Frustrating spins 1/2 and 1 on a 10-site fragment of the simple cubic lattice

Sites 1, 3, 4, 6, 8, 9, 10 have spin s = 1/2; sites 2, 5, 7 have spin s = 1. H = Σ J Sᵢ·Sⱼ over 12 bonds:
J = 3 on 2–7, 5–7, 5–10, 6–7, 7–8, 7–9
J = −1 on 1–6, 3–8, 4–9
J = x on 1–2, 2–3, 2–4
As x rises from 0, bound the first point x* at which the ground state's total spin changes.

Bounds are rounded outwards (lower ones down, upper ones up), and the intercepts and slopes of the states' lines are rounded up. Percentages come from the printed bounds.

Write H = A + xB. For x ≤ 0, Lieb–Mattis applies to the sublattices {1…6,8,9} and {7,10}, of spins 6×1/2 + 2×1 = 5 and 1 + 1/2 = 3/2, so S = 7/2. Let E be the lowest energy with S = 7/2, and F that of the other 6 sectors. Certified diagonalization (<0.1 s) gives, at x = 0:
S | multiplets | energy ≥ | slope ⟨B⟩ ≤
1/2 | 145 | −15.292 | −1.961
3/2 | 207 | −15.848 | −0.678
5/2 | 174 | −16.326 | 0.472
7/2 | 99 | −16.704 | 1.356
9/2 | 38 | −12.901 | 1.388
11/2 | 9 | −2.354 | 1.415
13/2 | 1 | 11.249 | 1.501

Split B into solvable pieces, with S(…) summing spins:
  S₂·S(1,3,4) ≥ −1×(3/2 + 1) = −2.5
So B ≥ −2.5. By Weyl, F ≥ −16.326 − 2.5x while E's state at x = 0 gives E ≤ −16.703 + 1.356x, so x* ≥ 0.377/3.856 ≥ 0.0977.

E and F are concave, so they lie above their chords and below their states' lines ⟨A⟩ + x⟨B⟩. The spin holds while one of E's lines is under F's chords, and has changed once one of F's lines is under E's chords. A coarse scan first finds the spin changed at x = 0.5, so start there.
x = 0.5: E ≥ −16.039 with line −16.687 + 1.3x, and F ≥ −16.349 (S = 3/2) with line −15.471 − 1.753x.
  −16.703 + 1.356x minus F's chord is −0.377 at 0 and 0.324 at 0.5, so x* ≥ 0.5×0.377/0.701 ≥ 0.26.
  −15.471 − 1.753x minus E's chord is 1.233 at 0 and −0.3085 at 0.5, so x* ≤ 0.5×1.233/1.5415 ≤ 0.40.
x = 0.3: E ≥ −16.301 with line −16.698 + 1.327x, and F ≥ −16.186 (S = 5/2) with line −16.324 + 0.463x.
  [0, 0.3] is safe: at worst, at 0.3, −16.299 < −16.186.
  −16.698 + 1.327x minus F's chord is −0.1139 at 0.3 and 0.3145 at 0.5, so x* ≥ 0.3 + 0.2×0.1139/0.4284 ≥ 0.353.
x = 0.42: E ≥ −16.143 with line −16.693 + 1.311x, and F ≥ −16.272 (S = 5/2) with line −15.935 − 0.8x.
  −16.693 + 1.311x minus F's chord is −0.1137 at 0.3 and 0.12962 at 0.42, so x* ≥ 0.3 + 0.12×0.1137/0.24332 ≥ 0.3560.
  −15.935 − 0.8x minus E's chord is 0.126 at 0.3 and −0.128 at 0.42, so x* ≤ 0.3 + 0.12×0.126/0.254 ≤ 0.3596.
x = 0.358: E ≥ −16.2241 with line −16.6962 + 1.319x, and F ≥ −16.223 (S = 5/2) with line −15.9493 − 0.764x.
  [0.3, 0.358] is safe: at worst, at 0.358, −16.2239 < −16.2230.
  −16.6962 + 1.319x minus F's chord is −0.000998 at 0.358 and 0.12978 at 0.42, so x* ≥ 0.358 + 0.062×0.000998/0.130778 ≥ 0.3584.
  −15.9493 − 0.764x minus E's chord is 0.001288 at 0.358 and −0.12718 at 0.42, so x* ≤ 0.358 + 0.062×0.001288/0.128468 ≤ 0.3587.

So 0.3584 ≤ x* ≤ 0.3587. The width is 0.084% of the lower end, and Weyl's bound reached 27% of that end. To first order in x, S = 3/2 would cross at (−15.848 + 16.704)/(1.356 + 0.678) ≈ 0.421. Classical spins start to cant near 0.353. Further diagonalization finds a ground state with S = 5/2 at x = 0.36; S = 3/2 at x = 0.5; S = 1/2 at x = 1, 1.5, 2, 3, 5 and 10.